The fourth heavy-hole miniband of a GaAs/AlGaAs superlattice with seven layers in 16 nm

At zero in-plane momentum, a heavy hole's envelope u(z) has H = −(d/dz) p (d/dz) + V, with p = (38.1/m) meV nm² for a relative mass m. These model layers repeat without end:

layer | material | d (nm) | V (meV) | m
1 | Al0.2Ga0.8As | 1.2 | 100 | 0.37
2 | GaAs | 5 | 0 | 0.35
3 | Al0.1Ga0.9As | 0.8 | 50 | 0.36
4 | Al0.3Ga0.7As | 0.5 | 150 | 0.38
5 | Al0.1Ga0.9As | 3.5 | 50 | 0.36
6 | Al0.2Ga0.8As | 1 | 100 | 0.37
7 | Al0.1Ga0.9As | 4 | 50 | 0.36

Enclose miniband 4 for all Bloch vectors, in meV.

All bounds are rounded outwards (lower ones down, upper ones up). Widths, gaps and percentages come from the printed bounds.

A free (Neumann) cut lets u jump, so it can only lower the levels. A hard (Dirichlet) one forces u = 0, and can only raise them. Neither leaves any dependence on the Bloch vector. Cutting all seven interfaces leaves boxes with levels V + p(jπ/d)², from j = 0 if free and j = 1 if hard. Here p ≈ 102.973, 108.86, 105.83, 100.26, 105.83, 102.973, 105.83 and pπ²/d² ≈ 705.8, 42.98, 1632, 3958, 85.27, 1016, 65.28. Rounded outwards, the free levels start 0, 42, 50, 50, 50 and the hard ones 43, 116, 136, 172, 312.

Cutting through the middles of layers 1, 4 and 6 leaves three wells.

between layers | lowest free levels ≥ | lowest hard levels ≤
1 and 4 | 13.8, 57.1, 134.2 | 25.5, 101.3, 226.4
4 and 6 | 60.5, 129.5 | 107.8, 281.2
6 and 1 | 59.4, 109.7 | 90.6, 212.1

Sorted, these put miniband 4 in [60.5, 107.8] and miniband 5 above 109.7, which proves a gap between them.

Each level is certified by a count. A layer's solution with end values u and w gives ⟨H − E⟩ = a(u² + w²) − 2buw, where q = √(|E − V|/p), a = pq cot qd and b = pq/sin qd (hyperbolic if E < V). Adding these forms gives an exact Schur complement, a cyclic matrix in which neighbouring interfaces couple by −b (the last by +b if u is antiperiodic). So the levels below E number Σ ⌊qd/π⌋, over layers with E > V, plus that matrix's negative pivots (Wittrick–Williams).

By Floquet theory the bottom of miniband 4 is the fourth antiperiodic level. At E = 84.1, with p and q unrounded in the later columns:

layer | E − V | q | qd | a | b
1 | −15.9 | 0.3929 | 0.472 | 92.078 | 82.711
2 | 84.1 | 0.8790 | 4.395 | 31.451 | −100.718
3 | 34.1 | 0.5676 | 0.454 | 123.071 | 136.950
4 | −65.9 | 0.8107 | 0.405 | 211.391 | 195.138
5 | 34.1 | 0.5676 | 1.987 | −26.533 | 65.673
6 | −15.9 | 0.3929 | 0.393 | 108.219 | 100.370
7 | 34.1 | 0.5676 | 2.271 | −50.572 | 78.527

From the interface before layer 1, the diagonal is 41.506, 123.529, 154.522, 334.462, 184.858, 81.686, 57.647 and the corner entry 78.527. These rounded entries have pivots 41.5, −41.3, 400, 288, 52.5, −0.54, 138, of the same signs as the exact ones, so the count is 1 + 2 = 3 and the bottom is above 84.1.

The top of miniband 4 is the fourth periodic level. At E = 99.3:

layer | E − V | q | qd | a | b
1 | −0.7 | 0.0824 | 0.099 | 86.09 | 85.67
2 | 99.3 | 0.9551 | 4.775 | −6.57 | −104.18
3 | 49.3 | 0.6825 | 0.546 | 118.88 | 139.10
4 | −50.7 | 0.7111 | 0.356 | 208.91 | 196.36
5 | 49.3 | 0.6825 | 2.389 | −77.10 | 105.65
6 | −0.7 | 0.0824 | 0.082 | 103.21 | 102.86
7 | 49.3 | 0.6825 | 2.730 | −165.50 | 180.58

From the interface before layer 1, the diagonal is −79.41, 79.52, 112.31, 327.79, 131.81, 26.11, −62.29 and the corner entry −180.58. These rounded entries have pivots −79.4, 172, 49.2, −65.6, 720, 10.6, −25.8, of the same signs as the exact ones, so the count is 1 + 3 = 4 and the top is below 99.3.

Bisecting on the same count gives the levels for each choice of cut:

cut at | bottom ≥ | top ≤ | excess over the last row's width | time
every interface | 50 | 172 | 709% | –
every barrier | 60.5 | 107.8 | 214% | 0.3 s
middle of layer 1 only | 83.6 | 99.8 | 7.4% | 58 ms on average
middle of layer 2 only | 83.81 | 99.36 | 3.1% | –
middle of layer 3 only | 81.7 | 103.3 | 43% | –
middle of layer 4 only | 81.5 | 99.5 | 19% | –
middle of layer 5 only | 84.1 | 122.5 | 155% | –
middle of layer 6 only | 80.2 | 100.2 | 33% | –
middle of layer 7 only | 81.8 | 123.7 | 178% | –
no cut | 84.16 | 99.24 | – | 53 ms

The free cut in layer 6 loses about 4.0 at the bottom. Adding γu² just after it and subtracting γu² just before it changes nothing in the uncut crystal, but makes the bound 83.61 at γ = −75, 84.16 at γ = −150 and 83.88 at γ = −300 meV nm. These γ are chosen from the uncut crystal's edge state, as about half, once and twice its p(du/dz)/u ≈ −149 there.

With no cut, the bottom is also at most 84.17 and the top at least 99.23, so the width lies in [15.06, 15.08]. Miniband 3 ends in [79.57, 79.58], so the gap below lies in [4.58, 4.60]. Miniband 5 starts in [123.67, 123.68], so the gap above lies in [24.43, 24.45].